Diffusion coefficient of an exclusion process whose hops depend on four neighbours

Each site of an infinite chain is empty (0) or holds a particle (1). Strings of adjacent sites change at these rates:
001000 ⇌ 000100: 1 both ways
001001 ⇌ 000101: 1 both ways
001010 ⇌ 000110: 1 both ways
001011 ⇌ 000111: 3 both ways
011000 ⇌ 010100: 1 both ways
011001 ⇌ 010101: 3 both ways
011010 ⇌ 010110: 3 both ways
011011 ⇌ 010111: 1 both ways
101000 ⇌ 100100: 1 both ways
101001 ⇌ 100101: 3 both ways
101010 ⇌ 100110: 3 both ways
101011 ⇌ 100111: 1 both ways
111000 ⇌ 110100: 3 both ways
111001 ⇌ 110101: 1 both ways
111010 ⇌ 110110: 1 both ways
111011 ⇌ 110111: 1 both ways
In equilibrium the sites are independent, and 0, 1 have probabilities 1/3, 2/3. Particles are conserved, so there is no gap: if nothing else is conserved, hydrodynamics predicts that a wave of small wave number k relaxes at the rate Dk². Bound the Green–Kubo coefficient D.

Bounds are rounded outwards (lower ones down, upper ones up). Percentages come from the printed bounds, and the one after “at least” is rounded down.

The density is 2/3, and the particle number's variance per site is χ = 2/9. By the Varadhan–Spohn formula, Dχ is the infimum of ΣPc(d + δG)². The sum is over the forward moves, of probability P, rate c and particle displacement d, and δG is the change in any weighted count G of local patterns. G = 0 gives Dχ ≤ (2/729) + (4/729) + (4/729) + (8/729)(3) + (4/729) + (8/729)(3) + (8/729)(3) + (16/729) + (4/729) + (8/729)(3) + (8/729)(3) + (16/729) + (8/729)(3) + (16/729) + (16/729) + (32/729) = 86/243, so D ≤ 43/27.

Upper bounds. Let N count a pattern, with * for any site. Scaling one count optimally removes b²/A, where b = ΣPc·d·δG and A = ΣPc·δG². For G = N(1**11) − N(11**1), the flux Pc, in units of 1/59049, splits by (d, δG) as (1, −2): 192, (1, −1): 4640, (1, 0): 11970, (1, 1): 4032, (1, 2): 64. The distinct gains from a pattern of up to 5 sites that contains no 0, alone or less its mirror image:
G | b | A | D ≤
N(1**11) | −16/2187 | 208/729 | 1.592
N(1**11) − N(11**1) | −32/2187 | 0.1642 | 1.587
Together, N(1**11) − N(11**1), N(1*111) − N(111*1) and N(1*11) − N(11*1) have A = [[9696,4512,−2448], [4512,10304,8064], [−2448,8064,14256]]/59049 and b = (−32/2187, 0, 0). The weights −A⁻¹b = (0.268, −0.275, 0.202) remove b·A⁻¹b, and give D ≤ 1.575.

Lower bounds. Take other reversible rates a, of either sign, on the same moves, such that forward minus backward rates in a window equal h(window less its last site) − h(window less its first). Then ΣPa·δG = 0 for every G, and Cauchy–Schwarz gives Dχ ≥ (ΣPad)²/Σ(Pa²/c).
With each rule padded to 6 sites, take a = 3 for 001000→000100, 3 for 001001→000101, 4 for 001010→000110, 3 for 001011→000111, 4 for 011000→010100, 4 for 011001→010101, 4 for 011010→010110, 3 for 011011→010111, 3 for 101000→100100, 3 for 101001→100101, 4 for 101010→100110, 3 for 101011→100111, 3 for 111000→110100, 3 for 111001→110101, 3 for 111010→110110, 2 for 111011→110111. Then h = 3[**1**] + [**11*] − [**111] − [*1*1*] + [*1*11] + [*11**] − [*111*] + [11*1*] − [111**], where brackets test a pattern. So Dχ ≥ (2/3)²/(374/243), and D ≥ 243/187.

Optimizing over all patterns, or all such rates, within a window:
sites | independent choices of a | D ≥ | D ≤ | seconds
2 | – | – | 1.593 | <0.01
3 | – | – | 1.593 | <0.01
4 | – | – | 1.593 | <0.01
5 | – | – | 1.575 | 0.01
6 | 4 | 1.301 | 1.464 | 0.04
7 | – | – | 1.460 | 0.1
8 | 10 | 1.320 | 1.459 | 0.5
10 | 32 | 1.366 | – | 1

So 1.366 ≤ D ≤ 1.459, a width of 6.4% of the upper bound. The uncorrelated estimate G = 0 is too high by at least 9.1%. With the same rates at other densities (a on 8 sites, G on 7):
density | bound from G = 0 | D ≥ | D ≤
2/11 | 1.266 | 1.152 | 1.207
2/5 | 1.692 | 1.371 | 1.536
6/7 | 1.180 | 1.106 | 1.141
18/19 | 1.030 | 1.019 | 1.024